The four lowest ³Pᵉ levels of Ar¹⁴⁺, by Lehmann's method

Ar¹⁴⁺ has four electrons around a clamped point nucleus of charge Z = 18. In the continuum, H = Σᵢ(pᵢ²/2 − 18/rᵢ) + Σᵢ<ⱼ 1/rᵢⱼ hartree. The sector ³Pᵉ has spin 1, L = 1 and even parity, with multiplets at E₁ ≤ E₂ ≤ …. Enclose E₁, E₂, E₃ and E₄.

Bounds and ranges are rounded outwards (lower ends down, upper ends up), with c and η rounded up. Gaps and the last table's ranges come from the printed numbers.

For a large nuclear charge Z, first-order perturbation theory gives:
order as Z → ∞ | configuration | energy | at Z = 18
1 | 1s²2p² | −(5/4)Z² + 1.7261Z | −373.93
2 | 1s²2p3p | −(85/72)Z² + 1.4031Z | −357.24
3 | 1s²2p4p | −(37/32)Z² + 1.2706Z | −351.75
4 | 1s²2p5p | −(229/200)Z² + 1.2082Z | −349.23
5 | 1s²2p6p | −(41/36)Z² + 1.1738Z | −347.87

Lehmann's method needs a proved count of the ³Pᵉ levels below some ρ. Bazley's inequality 1/r₁₂ ≥ P(P r₁₂ P)⁻¹P gives solvable Hamiltonians below H, where P projects on pairs from a set of hydrogenic and compact Slater-type orbitals. All omitted orbitals of each l are lowered to the first of them (marked ≥) and feel no repulsion, so the lowest state that uses one is infinitely degenerate, and caps every bound.
orbitals | states | cap (core + omitted orbitals) | E₁ ≥ | E₂ ≥ | E₃ ≥ | E₄ ≥ | E₅ ≥
no repulsion | – | – | −405 | −382.5 | −374.625 | −370.98 | −369
1s, 2p–6p | 490 | ²P° + ≥7p at −352.369 | −379.880 | −362.355 | −356.499 | −353.808 | −352.369
1s, 2p–6p + 2 compact | 1080 | ²P° + ≥7p at −350.104 | −377.386 | −360.018 | −354.209 | −351.535 | −350.104
1s, 2p–6p + 5 compact | 2859 | ²P° + ≥7p at −349.383 | −376.378 | −359.195 | −353.448 | −350.800 | −349.383
1s, 2p–7p + 5 compact | 4445 | ¹S + ≥3d, ≥3d at −349.293 | −376.365 | −359.175 | −353.425 | −350.775 | −349.337
1s, 2p–7p + 9 compact | 12216 | ¹S + ≥3d, ≥3d at −349.174 | −375.871 | −358.794 | −353.088 | −350.459 | −349.174
1s, 2p–7p, 3d + 14 compact | 40747 | ²P° + ≥8p at −348.164 | −375.586 | −358.568 | −352.910 | −350.298 | −348.881

From above, 550 Gaussians exp(−Σ aᵢⱼ rᵢ·rⱼ) times one component of u × v, with u and v linear in the rᵢ, projected on ³Pᵉ, give E₁ ≤ −375.15984, E₂ ≤ −358.1764, E₃ ≤ −352.522 and E₄ ≤ −349.921. E₁ and E₂ are at least 16 apart; E₂ and E₃ are at least 5.2 apart; E₃ and E₄ are at least 2.2 apart; E₄ and E₅ are at least 1.0 apart. So exactly four levels lie below ρ = −348.881.

If (H − x)(H − ρ)/(H + c) is negative on a j-dimensional trial space, with H + c > 0, at least j levels lie between x and ρ. For normalized Ritz vectors ψᵢ with values Uᵢ, the inverse is needed only on Rᵢ = (H − Uᵢ)ψᵢ, and only from above (Goerisch). Split H into kinetic and potential energy, T + V. In this sector H ≥ −375.586, so a dilation gives 0.79T + V ≥ −375.586/0.79. Hence H + c ≥ 0.21(T + 40) for c = 484 ≥ 0.21 × 40 + 375.586/0.79. Heat kernels then give a matrix η ≥ ⟨Rᵢ,(T + 40)⁻¹Rⱼ⟩. As (ρ + c)/0.21 ≤ 644, level i loses about 644ηᵢᵢ/(ρ − Uᵢ) while that is well below the spacings. Otherwise a higher vector's loss can drag down the levels beneath it. The proved bounds solve the whole 4×4 problem, in ball arithmetic.
30 Gaussians (4.2 s): U = −374.312, −357.068, −351.423, −348.836. The last isn't below ρ, so this count gives no lower bound.
90 Gaussians (22 s):
  U₁ = −375.099, ‖R₁‖² = 10500, η₁₁ = 0.0600, proved E₁ ≥ −386.0
  U₂ = −358.090, ‖R₂‖² = 10700, η₂₂ = 0.0790, proved E₂ ≥ −376.6
  U₃ = −352.442, ‖R₃‖² = 8670, η₃₃ = 0.0716, proved E₃ ≥ −364.3
  U₄ = −349.841, ‖R₄‖² = 9740, η₄₄ = 0.0733, proved E₄ ≥ −363.1
250 Gaussians (160 s):
  U₁ = −375.1564, ‖R₁‖² = 1980, η₁₁ = 0.00380, proved E₁ ≥ −375.2492
  U₂ = −358.171, ‖R₂‖² = 2990, η₂₂ = 0.00560, proved E₂ ≥ −358.563
  U₃ = −352.516, ‖R₃‖² = 3100, η₃₃ = 0.00594, proved E₃ ≥ −353.99
  U₄ = −349.915, ‖R₄‖² = 3100, η₄₄ = 0.00625, proved E₄ ≥ −353.26
550 Gaussians (800 s):
  U₁ = −375.15984, ‖R₁‖² = 759, loss ≈ 644 × 3.95×10⁻⁴/26.3 = 0.0097, proved E₁ ≥ −375.16952
  U₂ = −358.1764, ‖R₂‖² = 831, loss ≈ 644 × 5.60×10⁻⁴/9.30 = 0.039, proved E₂ ≥ −358.2152
  U₃ = −352.522, ‖R₃‖² = 887, loss ≈ 644 × 6.00×10⁻⁴/3.64 = 0.11, proved E₃ ≥ −352.629
  U₄ = −349.921, ‖R₄‖² = 1090, loss ≈ 644 × 7.25×10⁻⁴/1.04 = 0.45, proved E₄ ≥ −350.368

Lower bounds with 550 Gaussians, and gaps relative to binding energies of about 29.8, 12.8, 7.17 and 4.57:
method | E₁ | E₂ | E₃ | E₄
comparison Hamiltonian | −375.586 (1.4%) | −358.568 (3.1%) | −352.910 (5.4%) | −350.298 (8.2%)
Lehmann without the weight 1/(H + c) | −1395 (3400%) | −595 (1900%) | −447.6 (1300%) | −404.1 (1200%)
one vector, ρ = the next comparison level | −375.1741 (0.048%) | −358.2429 (0.52%) | −352.694 (2.4%) | −350.369 (9.8%)
one vector, ρ = the bound just proved for the level above | −375.1739 (0.047%) | −358.2405 (0.50%) | −352.700 (2.5%) | −350.369 (9.8%)
all four vectors together | −375.16952 (0.032%) | −358.2152 (0.30%) | −352.629 (1.5%) | −350.368 (9.8%)
For E₁, moving ρ from −358.568 to −348.881 by including the higher vectors narrows the gap by a factor of 1.5.

A core with L = 0 and even parity can't couple with a free electron to Pᵉ. The ³Pᵉ continuum starts at the lowest ²P° level of Ar¹⁵⁺, which a separate calculation puts in [−345.3498, −345.3492]. The best enclosures follow, with each binding energy also written as 112.5/ν². The last two columns are the trial states', and uncertified.
i | Eᵢ | Eᵢ − E₁ | binding | ν | ⟨Σrᵢ⟩ | repulsion
1 | [−375.16952, −375.15984] | 0 | [29.810, 29.821] | [1.94229, 1.94266] | 0.800 | 28.59
2 | [−358.2152, −358.1764] | [16.944, 16.994] | [12.826, 12.866] | [2.9570, 2.9617] | 1.29 | 23.38
3 | [−352.629, −352.522] | [22.53, 22.65] | [7.17, 7.28] | [3.931, 3.962] | 1.98 | 21.33
4 | [−350.298, −349.921] | [24.86, 25.25] | [4.57, 4.95] | [4.76, 4.97] | 2.87 | 20.36